Testing eight moments of three boson modes

The a are boson annihilation operators. Does any state have these means?
  (a) ⟨a₁†a₁⟩ = 0.42, ⟨a₂†a₂⟩ = 0, ⟨a₃†³a₂⟩ = −0.2, ⟨a₁†²a₁²⟩ = 0.18, ⟨a₃†²a₃²⟩ = 0.22, ⟨a₁†a₁a₃²⟩ = 0, ⟨a₁†a₃†a₁a₂⟩ = 0.28, ⟨a₂†a₃†a₂a₃⟩ = 0.22
  (b) ⟨a₁†a₁⟩ = 1.44, ⟨a₂†a₂⟩ = 0.26, ⟨a₃†³a₂⟩ = −0.2, ⟨a₁†²a₁²⟩ = 0.62, ⟨a₃†²a₃²⟩ = 0.18, ⟨a₁†a₁a₃²⟩ = 0.1, ⟨a₁†a₃†a₁a₂⟩ = 0.36, ⟨a₂†a₃†a₂a₃⟩ = 0
  (c) ⟨a₁†a₁⟩ = 0.84, ⟨a₂†a₂⟩ = 0.3, ⟨a₃†³a₂⟩ = 0.7, ⟨a₁†²a₁²⟩ = 0.22, ⟨a₃†²a₃²⟩ = 0.92, ⟨a₁†a₁a₃²⟩ = 0, ⟨a₁†a₃†a₁a₂⟩ = 0.28, ⟨a₂†a₃†a₂a₃⟩ = 0.28
  (d) ⟨a₁†a₁⟩ = 0.08, ⟨a₂†a₂⟩ = 0.44, ⟨a₃†³a₂⟩ = 0.6, ⟨a₁†²a₁²⟩ = 0.18, ⟨a₃†²a₃²⟩ = 1.38, ⟨a₁†a₁a₃²⟩ = 0.3, ⟨a₁†a₃†a₁a₂⟩ = −0.2, ⟨a₂†a₃†a₂a₃⟩ = 0.12

(a) For A = x₁·a₁†a₁ + x₂·a₃†a₂ + x₃·a₃² with real x, every state has ⟨A†A⟩ = xᵀMx ≥ 0. Here Mᵢⱼ is the real part of ⟨Oᵢ†Oⱼ⟩, for the operators O in A. The given means are real, so the adjoint of each operator has the same mean:
  M₁₁ = ⟨a₁†a₁⟩ + ⟨a₁†²a₁²⟩; M₁₂ = ⟨a₁†a₃†a₁a₂⟩; M₁₃ = ⟨a₁†a₁a₃²⟩
  M₂₂ = ⟨a₂†a₂⟩ + ⟨a₂†a₃†a₂a₃⟩; M₂₃ = ⟨a₃†³a₂⟩
  M₃₃ = ⟨a₃†²a₃²⟩
With the given numbers, M = [[0.6, 0.28, 0], [0.28, 0.22, −0.2], [0, −0.2, 0.22]]. No principal 2 × 2 minor is negative. Completing squares,
  50xᵀMx = (1/11)(−10x₂ + 11x₃)² + (7/33)(22x₁ + 3x₂)² − (218/3)x₁².

The squared forms are independent, so a negative coefficient makes xᵀMx negative for some x, and no state has these means. For example, A = a₁†a₁ − 2a₃†a₂ − a₃² demands ⟨a₁†a₁⟩ + 4⟨a₂†a₂⟩ − 4⟨a₁†a₃†a₁a₂⟩ − 2⟨a₁†a₁a₃²⟩ + ⟨a₁†²a₁²⟩ + 4⟨a₃†³a₂⟩ + 4⟨a₂†a₃†a₂a₃⟩ + ⟨a₃†²a₃²⟩ ≥ 0, but 0.42 − 4·0.28 + 0.18 + 4·(−0.2) + 4·0.22 + 0.22 = −0.22.

(b) With the given numbers, M = [[2.06, 0.36, 0.1], [0.36, 0.26, −0.2], [0.1, −0.2, 0.18]]. Completing squares,
  50xᵀMx = (1/9)(5x₁ − 10x₂ + 9x₃)² + (1/153)(212x₁ + 17x₂)² − (3290/17)x₁².

No state has these means: A = a₁†a₁ − 3a₃†a₂ − 3a₃² demands ⟨a₁†a₁⟩ + 9⟨a₂†a₂⟩ − 6⟨a₁†a₃†a₁a₂⟩ − 6⟨a₁†a₁a₃²⟩ + ⟨a₁†²a₁²⟩ + 18⟨a₃†³a₂⟩ + 9⟨a₂†a₃†a₂a₃⟩ + 9⟨a₃†²a₃²⟩ ≥ 0, but 1.44 + 9·0.26 − 6·0.36 − 6·0.1 + 0.62 + 18·(−0.2) + 9·0.18 = −0.34.

(c) With the given numbers, M = [[1.06, 0.28, 0], [0.28, 0.58, 0.7], [0, 0.7, 0.92]]. Completing squares,
  50xᵀMx = (1/46)(35x₂ + 46x₃)² + (1/53)(53x₁ + 14x₂)² − (3239/2438)x₂².

No state has these means: A = a₁†a₁ − 3a₃†a₂ + 2a₃² demands ⟨a₁†a₁⟩ + 9⟨a₂†a₂⟩ − 6⟨a₁†a₃†a₁a₂⟩ + 4⟨a₁†a₁a₃²⟩ + ⟨a₁†²a₁²⟩ − 12⟨a₃†³a₂⟩ + 9⟨a₂†a₃†a₂a₃⟩ + 4⟨a₃†²a₃²⟩ ≥ 0, but 0.84 + 9·0.3 − 6·0.28 + 0.22 − 12·0.7 + 9·0.28 + 4·0.92 = −0.12.

(d) With the given numbers, M = [[0.26, −0.2, 0.3], [−0.2, 0.56, 0.6], [0.3, 0.6, 1.38]]. Completing squares,
  50xᵀMx = (1/13)(13x₁ − 10x₂ + 15x₃)² + (6/143)(22x₂ + 45x₃)² − (366/11)x₃².

No state has these means: A = 2a₁†a₁ + a₃†a₂ − a₃² demands 4⟨a₁†a₁⟩ + ⟨a₂†a₂⟩ + 4⟨a₁†a₃†a₁a₂⟩ − 4⟨a₁†a₁a₃²⟩ + 4⟨a₁†²a₁²⟩ − 2⟨a₃†³a₂⟩ + ⟨a₂†a₃†a₂a₃⟩ + ⟨a₃†²a₃²⟩ ≥ 0, but 4·0.08 + 0.44 + 4·(−0.2) − 4·0.3 + 4·0.18 − 2·0.6 + 0.12 + 1.38 = −0.22.